Weighted clusters for the transverse-field Ising antiferromagnet on the centred pyrochlore lattice, J = (1, 1), h = 1

Spins 1/2 with Pauli matrices X, Y, Z sit on the infinite centred pyrochlore lattice (an extra site inside every tetrahedron). Its 3D cell has six sites (A1 to A4, B1, B2), and A2(0,1,0) is A2 shifted by (0,1,0) cells. Each cell's 20 bonds form two symmetry classes:
class 1, J₁ = 1: A1–A2, A1–A2(0,1,0), A1–A3, A1–A3(1,0,0), A1–A4, A1–A4(0,0,−1), A2–A3, A2–A3(1,−1,0), A2–A4, A2–A4(0,−1,−1), A3–A4, A3–A4(−1,0,−1) (making a connected net)
class 2, J₂ = 1: A1–B1, A1–B2, A2–B1(0,−1,0), A2–B2, A3–B1(−1,0,0), A3–B2, A4–B1(0,0,1), A4–B2 (spokes, making a connected net)
H = Σ J ZᵢZⱼ − h Σ Xᵢ counts each bond once, with h = 1. Bound the ground-state energy per site, e.

Bounds are rounded outwards (lower ones down, upper ones up). Unless stated otherwise, gaps and percentages come from the printed numbers.

Let z₁, z₂ be the means of ⟨ZZ⟩ over each class and x(A), x(B) those of ⟨X⟩ over each letter's sites. Then e = 2z₁ + (4/3)z₂ − (2/3)x(A) − (1/3)x(B). A site's X term anticommutes with its half of its bonds, of norm 4 at an A site and 2 at a B site. Their squares add, so e ≥ −(2/3)√(1² + 4²) − (1/3)√(1² + 2²) ≥ −3.4941.

Any state bounds e from above. These repeat a unit along the given cell vectors, perhaps with commuting or disjoint gates on top, so that interval arithmetic can evaluate them on the infinite lattice.
optimized unit | repeated by | e ≤
six unentangled spins | (1,0,0) (0,1,0) (0,0,1) | −1.1666
six spins with 20 commuting gates exp(−iθSᶻSᶻ), one a bond, in local axes | (1,0,0) (0,1,0) (0,0,1) | −1.3220
one 16-site and one 8-site cluster | (1,0,0) (1,−2,0) (0,1,2) | −1.2503
one 16-site and one 8-site cluster joined by four 4-site gates | (1,1,1) (1,0,2) (1,−1,−1) | −1.3394

For Anderson's cluster bound, spread one cell's total couplings, 12 for z₁, 8 for z₂, −4 for x(A) and −2 for x(B), over the matching terms in a cluster, to make an operator W. Averaged over its symmetry copies, ⟨W⟩ = 6e in the ground state, so e ≥ λ/6 for its lowest eigenvalue λ. The weights can be tuned, and other terms added with weights that cancel over equivalent places, since neither changes that average. These are six of 49 clusters tried with tuned weights, each the best trade-off of bound and simplicity in its size range, except IV, picked as a weaker contrast:
I, B1 with its four neighbours: B1, A1, A2(0,1,0), A3(1,0,0), A4(0,0,−1)
II, a tetrahedron with three of its 13 neighbours: A1, A2, A4, B2, A3, A1(0,−1,0), A4(0,−1,−1)
III, A1 with its eight neighbours: A1, B1, B2, A2, A3, A4, A2(0,1,0), A3(1,0,0), A4(0,0,−1)
IV, B1 with its four neighbours and four further sites: B1, A1, A2(0,1,0), A3(1,0,0), A4(0,0,−1), B2, B2(1,0,0), B2(0,1,0), B2(0,0,−1)
V, A1 with its eight neighbours and two further sites: A1, B1, A2(0,1,0), A3(1,0,0), A4(0,0,−1), B2, A2, A3, A4, A3(0,1,0), A4(0,1,0)
VI, a triangle with its ten neighbours: A1, A2, B2, A3, A4, B1, B1(0,−1,0), A1(0,−1,0), A2(0,1,0), A3(1,0,0), A4(0,0,−1), A3(1,−1,0), A4(0,−1,−1)

The table has certified lower bounds on e, with the number of free weights in brackets. The gap is from a row's best bound to the best trial state's energy, relative to that energy's magnitude, 1.3394.
cluster | sites | bonds by class | equal weights | tuned weights | added pair terms | added three-site terms | gap | seconds
I | 5 | 6+4 | −1.4266 | none free | none free | none free | 6.5% | <0.1
II | 7 | 9+4 | −1.4915 | −1.4158 (10) | −1.3801 (27) | −1.3781 (106) | 2.9% | 0.7
III | 9 | 12+8 | −1.4147 | −1.3832 (3) | −1.3659 (7) | −1.3657 (19) | 2.0% | 0.7
IV | 9 | 6+8 | −1.6414 | −1.4227 (2) | −1.3926 (4) | −1.3922 (6) | 3.9% | 0.5
V | 11 | 15+8 | −1.4526 | −1.3817 (20) | −1.3653 (78) | not run | 1.9% | 34
VI | 13 | 18+12 | −1.4101 | −1.3718 (14) | −1.3597 (52) | not run | 1.5% | 31
On VI, tuned weights close 54% of the gap from −1.4101 and added pair terms 17%. The 7 sites of II beat the 9 of IV by 0.0141.

Number the sites of III from 1 to 9. Each row's terms share its weight evenly.
for | terms | equal weight | mean in a ground state of that W | tuned weight
z₁ | 1–4, 1–5, 1–6, 1–7, 1–8, 1–9 | 6 | −0.197 | 7.8
z₁ | 4–5, 4–6, 5–6, 7–8, 7–9, 8–9 | 6 | −0.179 | 4.2
z₂ | 1–2, 1–3 | 2 | −0.143 | 2.9
z₂ | 2–7, 2–8, 2–9, 3–4, 3–5, 3–6 | 6 | −0.141 | 5.1
x(A) | 1 | −4/7 | 0.714 | −3.2
x(A) | 4, 5, 6, 7, 8, 9 | −24/7 | 0.849 | −0.8
x(B) | 2, 3 | −2 | 0.892 | −2
Equal weights let x(A) be 0.714 on site 1 but 0.849 on the equivalent site 4. Tuning gives these two terms the weights −3.2 and −0.13, and both means become 0.807 in a mixture of the tuned W's lowest states. With these rounded weights, interval Cholesky factorization proves W ≥ −8.3007, so e ≥ −1.3835. The table's −1.3832 comes from a separate certificate, with the weights tuned to seven decimals.

That optimum still tells apart operators that the lattice makes equivalent. Added terms equalize the sets (a) and (b) in turn, each the best of up to four tried, using two of the four further free weights.
set | added terms | mean just before its turn | weight
(a) | Y₁Y₄, Y₁Y₅, Y₁Y₆, Y₁Y₇, Y₁Y₈, Y₁Y₉ | 0.209 | −0.59
(a) | Y₄Y₅, Y₄Y₆, Y₅Y₆, Y₇Y₈, Y₇Y₉, Y₈Y₉ | 0.402 | 0.59
(b) | Y₁Y₂, Y₁Y₃ | 0.227 | −0.76
(b) | Y₃Y₄, Y₃Y₅, Y₃Y₆, Y₂Y₇, Y₂Y₈, Y₂Y₉ | 0.277 | 0.76
The seven earlier weights are now 7.34, 4.66, 2.4, 5.6, −2.93, −1.07, −2. With this rounding, W ≥ −8.1983, so e ≥ −1.3664, a gain of 0.0171. With unrounded weights, the two steps bring 80% and 20% of the gain. The table's −1.3659 comes from a separate certificate, with all seven free weights tuned to seven decimals.

The best lower bound is the table's entry for VI with added pair terms, whose certificate isn't printed. So −1.3597 ≤ e ≤ −1.3394, which is 0.1728 to 0.1931 below the unentangled state's −1.1666.
uncertified mean | optimum of cluster VI | best trial state | difference × coefficient in e
z₁ | −0.1679 | −0.1363 | 0.0632
z₂ | −0.1416 | −0.1675 | −0.0345
x(A) | 0.7995 | 0.8275 | −0.0187
x(B) | 0.9061 | 0.8758 | 0.0101
The last column adds up to 0.0201, which differs from cluster VI's gap of 0.0203 owing to rounding.

Retuning cluster V, without added terms, at other values of h gives these bounds, beside its uncertified means:
h | e ≥ | z₁ | z₂ | x(A) | x(B)
0.25 | −0.8126 | −0.22 | −0.15 | 0.59 | 0.76
0.5 | −0.9860 | −0.21 | −0.15 | 0.69 | 0.83
0.75 | −1.1776 | −0.20 | −0.14 | 0.76 | 0.87
1.25 | −1.5949 | −0.17 | −0.13 | 0.84 | 0.92
1.5 | −1.8148 | −0.16 | −0.12 | 0.87 | 0.93
2 | −2.2680 | −0.14 | −0.11 | 0.90 | 0.95
Used as a trial state at another h, the original ground state has energy e + (−(2/3)x(A) − (1/3)x(B))(h − 1), which can't be below that row's bound. Since e ≤ −1.3394, h = 2 gives (2/3)x(A) + (1/3)x(B) ≤ (−2.2680 + 1.3394)/(−1) ≤ 0.929 and h = 0.5 gives (2/3)x(A) + (1/3)x(B) ≥ (−0.9860 + 1.3394)/0.5 ≥ 0.706.